Weighted clusters for a compass-type model on the octahedral lattice, K = (−1, −1)

Spins 1/2 with Pauli matrices σ = (X, Y, Z) sit on the infinite octahedral lattice (corner-sharing octahedra, as the anions of a cubic perovskite). Its 3D cell has three sites (A1 to A3), and A2(1,1,0) is A2 shifted by (1,1,0) cells. Each cell's twelve bonds form two symmetry classes:
class 1, K₁ = −1: x-bonds A1–A2, A1–A2(1,1,0), A1–A3, A1–A3(1,0,−1), A2–A3, A2–A3(0,−1,−1) (making sheets)
class 2, K₂ = −1: y-bonds A1–A2(1,0,0), A1–A3(0,0,−1), A2–A3(0,−1,0); z-bonds A1–A2(0,1,0), A1–A3(1,0,0), A2–A3(0,0,−1) (making a connected net)
H = Σ K σᵞᵢσᵞⱼ counts each bond once. Here γ is the bond's own axis. Bound the ground-state energy per site, e.

Bounds are rounded outwards (lower ones down, upper ones up), and a tiny safety margin can shift even round values. Gaps and percentages come from the printed numbers.

Let k₁, k₂ be the means of ⟨σᵞσᵞ⟩ over each class. Then e = −2k₁ − 2k₂. A symmetry that permutes the bonds' axes permutes X, Y and Z with them, by a rotation that includes time reversal if the permutation is odd. A site's half of its bonds splits by axis into anticommuting sums, with norms (2, 1, 1) at A1. Their squares add, so e ≥ −√(2² + 1² + 1²) ≥ −2.4495.

Any state bounds e from above. These repeat a unit along the given cell vectors, perhaps with commuting or disjoint gates on top, so that interval arithmetic can evaluate them on the infinite lattice.
optimized unit | repeated by | e ≤
three unentangled spins | (1,0,0) (0,1,0) (0,0,1) | −2 + 10⁻⁶
three spins with 12 commuting gates exp(−iθSᶻSᶻ), one a bond, in local axes | (1,0,0) (0,1,0) (0,0,1) | −2.1221
one 12-site cluster | (1,1,−2) (1,0,1) (0,1,1) | −2.0728
one 12-site cluster joined by three 4-site gates | (1,0,1) (1,0,−1) (0,2,0) | −2.1032

For Anderson's cluster bound, spread one cell's total couplings, −6 for k₁ and −6 for k₂, over the matching terms in a cluster, to make an operator W. Averaged over its symmetry copies, ⟨W⟩ = 3e in the ground state, so e ≥ λ/3 for its lowest eigenvalue λ. The weights can be tuned, and other terms added with weights that cancel over equivalent places, since neither changes that average. These are six of 50 clusters tried with tuned weights, each the best trade-off of bound and simplicity in its size range, except IV, picked as a weaker contrast:
I, a class-1 triangle with two of its 15 neighbours: A1, A2, A3, A1(−1,0,0), A3(0,0,−1)
II, a class-1 triangle with four of its 15 neighbours: A1, A2, A3, A1(−1,0,0), A3(0,0,−1), A1(0,−1,0), A3(0,−1,0)
III, A1 with its eight neighbours: A1, A2, A3, A2(1,1,0), A3(1,0,−1), A2(1,0,0), A2(0,1,0), A3(1,0,0), A3(0,0,−1)
IV, a class-1 triangle with six of its 15 neighbours: A1, A2, A3, A1(0,−1,0), A1(0,0,1), A2(1,0,0), A2(0,0,1), A3(1,0,0), A3(0,−1,0)
V, A1 with its eight neighbours and two further sites: A1, A2, A3, A2(1,1,0), A3(1,0,−1), A1(1,0,0), A1(−1,0,0), A2(1,0,0), A2(0,1,0), A3(1,0,0), A3(0,0,−1)
VI, A1 with its eight neighbours and four further sites: A1, A2, A3(0,0,−1), A2(0,1,0), A3, A2(1,0,0), A3(1,0,−1), A2(1,1,0), A3(1,0,0), A1(−1,0,0), A1(1,0,0), A1(0,−1,0), A1(0,0,−1)

The table has certified lower bounds on e, with the number of free weights in brackets. The gap is from a row's best bound to the best trial state's energy, relative to that energy's magnitude, 2.1221.
cluster | sites | bonds by class | equal weights | tuned weights | added pair terms | added four-site terms | gap | seconds
I | 5 | 4+4 | −2.3333 | −2.3012 (3) | −2.2997 (9) | −2.2997 (28) | 8.4% | 0.2
II | 7 | 5+6 | −2.2912 | −2.2044 (5) | −2.2038 (16) | −2.1932 (59) | 3.4% | 1
III | 9 | 8+8 | −2.2788 | −2.1873 (3) | −2.1871 (10) | not run | 3.1% | 0.5
IV | 9 | 9+6 | −2.3728 | −2.2820 (2) | −2.2820 (5) | −2.2782 (30) | 7.4% | 1
V | 11 | 12+12 | −2.2233 | −2.1708 (5) | −2.1706 (18) | not run | 2.3% | 3
VI | 13 | 14+14 | −2.2288 | −2.1641 (12) | not run | not run | 2.0% | 26
On VI, tuned weights close 61% of the gap from −2.2288. The 7 sites of II beat the 9 of IV by 0.085.

Number the sites of V from 1 to 11. Each row's terms share its weight evenly.
for | terms | equal weight | mean in a ground state of that W | tuned weight
k₁ | 1–2, 1–3, 1–4, 1–5 | −2 | 0.876 | −7.3
k₁ | 2–3, 4–5 | −1 | 0.878 | 2.5
k₁ | 6–8, 6–10, 7–9, 7–11 | −2 | 0.891 | −0.3
k₁ | 8–10, 9–11 | −1 | 0.904 | −0.9
k₂ | 1–8, 1–9, 1–10, 1–11 | −2 | 0.177 | −4.9
k₂ | 2–7, 3–7, 4–6, 5–6 | −2 | 0.246 | −0.4
k₂ | 2–11, 3–9, 4–10, 5–8 | −2 | 0.253 | −0.7
Equal weights let k₂ be 0.177 on 1–8 but 0.253 on the equivalent 2–11. Tuning gives these two terms the weights −1.2 and −0.18, and both means become 0.195 in a mixture of the tuned W's lowest states. With these rounded weights, interval Cholesky factorization proves W ≥ −6.5125, so e ≥ −2.1709. The table's −2.1708 comes from a separate certificate, with the weights tuned to seven decimals.

The best lower bound is the table's entry for VI with tuned weights, whose certificate isn't printed. So −2.1641 ≤ e ≤ −2.1221, which is 0.1221 to 0.1641 below the unentangled state's −2. Diagonalizing 12 sites with periods (1,1,1) (1,1,−1) (1,−1,1) gives an uncertified −2.1429.
uncertified mean | optimum of cluster VI | best trial state | difference × coefficient in e
k₁ | 0.8957 | 0.9417 | −0.0920
k₂ | 0.1863 | 0.1193 | 0.1340
The last column adds up to 0.0420, which is cluster VI's gap.

Retuning cluster V, without added terms, at other values of K₂ gives these bounds, beside its uncertified means:
K₂ | e ≥ | k₁ | k₂
−1.75 | −2.6172 | 0.61 | 0.40
−1.5 | −2.4337 | 0.72 | 0.33
−1.25 | −2.2853 | 0.81 | 0.26
−0.75 | −2.0891 | 0.95 | 0.13
−0.5 | −2.0366 | 0.98 | 0.08
0 | −2.0001 | 1.00 | 0.00
Used as a trial state at another K₂, the original ground state has energy e + (2k₂)(K₂ + 1), which can't be below that row's bound. Since e ≤ −2.1221, K₂ = −0.5 gives k₂ ≥ (−2.0366 + 2.1221)/1 ≥ 0.085 and K₂ = −1.5 gives k₂ ≤ (−2.4337 + 2.1221)/(−1) ≤ 0.312.